Lower bounds from smaller clusters, for p K⁺ μ⁻ μ⁻

Four point charges move in continuous three-dimensional space, with H = Σ pᵢ²/2mᵢ + Σᵢ<ⱼ qᵢqⱼ/rᵢⱼ and ħ = 1. Particles 1 to 4 are p, K⁺, μ⁻, μ⁻, with charges +1, +1, −1, −1 and masses 8.88, 4.672, 1, 1 in muon masses, so that energies are in muonic hartree. Only Coulomb forces act, and nothing decays. E is the bottom of the spectrum, at zero total momentum, with identical particles symmetric in space. Labels such as 13 name groups of particles. Bound E by splitting H.

Bounds are rounded outwards (lower ones down, upper ones up). Gaps, and percentages of them, come from the printed numbers.

If H is split into pieces, E is at least the sum of their ground energies. An attraction −g/r with kinetic energy νk²/2, where the momentum k is conjugate to the separation, has the ground energy −g²/(2ν). An isolated pair has ν = 1/mᵢ + 1/mⱼ:
attracting pairs | g | ν | energy alone
13, 14 | 1 | 1/8.88 + 1 | −0.4494
23, 24 | 1 | 1/4.672 + 1 | −0.4118

Drop the repulsions (12, 34) and divide each particle's kinetic energy equally among its attractions. Rounded down, the pairs get ν₁₃ = ν₁₄ = 0.5563; ν₂₃ = ν₂₄ = 0.6070, so E ≥ −½[2 × 1/0.5563 + 2 × 1/0.6070] ≥ −3.4451. Tuning the shares was found to gain under 1%.

At zero total momentum p₁ can be eliminated, and any combination Σcₙpₙ with cⱼ − cᵢ = 1 (and c₁ = 0) is conjugate to the separation of i and j. A semidefinite program picks
k₁₃ = 0.295p₂ + p₃ + 0.159p₄, ν₁₃ = 0.752
k₁₄ = 0.295p₂ + 0.159p₃ + p₄, ν₁₄ = 0.752
k₂₃ = −0.353p₂ + 0.647p₃ − 0.125p₄, ν₂₃ = 0.785
k₂₄ = −0.353p₂ − 0.125p₃ + 0.647p₄, ν₂₄ = 0.785
To three decimals, Σνk² is 0.327p₂² + 1.112p₃² + 1.112p₄² + 0.225p₂·p₃ + 0.225p₂·p₄ + 0.224p₃·p₄, and twice the kinetic energy is 0.327p₂² + 1.113p₃² + 1.113p₄² + 0.225p₂·p₃ + 0.225p₂·p₄ + 0.225p₃·p₄. Unrounded, the latter minus the former is positive semidefinite. So E ≥ −½[2 × 1/0.752 + 2 × 1/0.785] ≥ −2.6037.

A triple can also keep part of a repulsion. Each takes a positive part of the kinetic form, which fixes its three ν (rounded here, with their shares of the isolated values; the rest of each is spent in triples that lack that pair). Its energy is at least inf (hφ)/φ for its Hamiltonian h and any φ > 0 (Barta). Here log φ is a polynomial of 255 terms in compactified distances, and Bernstein expansions verify the infimum. With optimized shares:
134: potential −0.46/r₁₃ − 0.46/r₁₄ + 0.5/r₃₄, with ν₁₃ = 0.3911 (35%), ν₁₄ = 0.3911 (35%), ν₃₄ = 0.2742 (14%). Its pair 13 alone would have −0.2705, and the triple is above −0.27460.
234: potential −0.44/r₂₃ − 0.44/r₂₄ + 0.5/r₃₄, with ν₂₃ = 0.4020 (33%), ν₂₄ = 0.4020 (33%), ν₃₄ = 0.0912 (4.6%). Its pair 23 alone would have −0.2408, and the triple is above −0.24315.
123 (and likewise 124): potential −0.54/r₁₃ − 0.56/r₂₃ + 0.5/r₁₂, with ν₁₃ = 0.6462 (58%), ν₂₃ = 0.6888 (57%), ν₁₂ = 0.0132 (4.0%). Its pair 23 alone would have −0.2276, and the triple is above −0.28496.
So E ≥ −0.27460 − 0.24315 − 2 × 0.28496 ≥ −1.0877.

Alternatively, keep all six forces. At each distance R of its nuclei, a hydrogen molecule's electrons lie above the clamped curve W(R), which includes 1/R and is bounded below separately. Let −ε(s) be the resulting lower bound on the nuclear motion sk²/2 + W, so that ε(0) = 1.1746. Let 3 and 4 play the molecule's electrons, with an inverse mass of at least a = 1, and keep only the relative motion of 1 and 2, whose inverse masses, rounded down, add up to ν = 0.3266. Scaling gives s = ν/a ≥ 0.32, and E ≥ −ε/a = −1.0394/1 ≥ −1.0394. Better, give a share θ of the whole potential to this molecule, with a = 0.9966, and the rest to a second, of opposite charges, in which 1 and 2 play the electrons, with inverse mass b = 0.1126. What is left lets the nuclei vibrate with s = (0.3266 − 2b)/a ≥ 0.1 and (2 − 2a)/b ≥ 0.06. So E ≥ −1.0893θ²/a − 1.1066(1 − θ)²/b, whose maximum, near θ = 0.900, is at least −0.9837.

From above, 200 correlated Gaussians give E ≤ −0.9160, in ball arithmetic. Relative to that energy:
pieces | E ≥ | gap | seconds
pairs, equal shares | −3.4451 | 276% | –
pairs, mixed momenta | −2.6037 | 184% | 0.03
triples | −1.0877 | 19% | 74
one hydrogen molecule | −1.0394 | 13% | –
two hydrogen molecules | −0.9837 | 7.4% | –
Thus −0.9837 ≤ E ≤ −0.9160, from the row for two hydrogen molecules. Triples close 90% of the gap that pairs leave.

The rest is uncertified. The triples' own trial energies add up to −1.0804, so up to about 4.3% of their gap comes from bounding them, and the rest from the splitting. With the repulsions dropped, the best triples would give about −2.49. In the Gaussian state the repulsion is 0.460 (12) and 0.419 (34), or 52% of the pairs' gap of 1.6877. Each triple's mean in that state exceeds its bound. The last column is the loss, relative to |E|, of the best splitting without that triple and its copies.
triple | mean | excess, over all copies | loss without it
134 | −0.21627 | 0.05833 | 17%
234 | −0.18247 | 0.06068 | 16%
123 (×2) | −0.25865 | 0.05262 | 81%

The relaxations' optimal ⟨1/r⟩, beside the Gaussian state's:
pairs | coupling | pairs' optimum | triples' optimum | Gaussians
12 | +1 | dropped | 0.43 | 0.460
13, 14 | −1 | 1.33 | 0.73 | 0.702
23, 24 | −1 | 1.27 | 0.69 | 0.654
34 | +1 | dropped | 0.25 | 0.419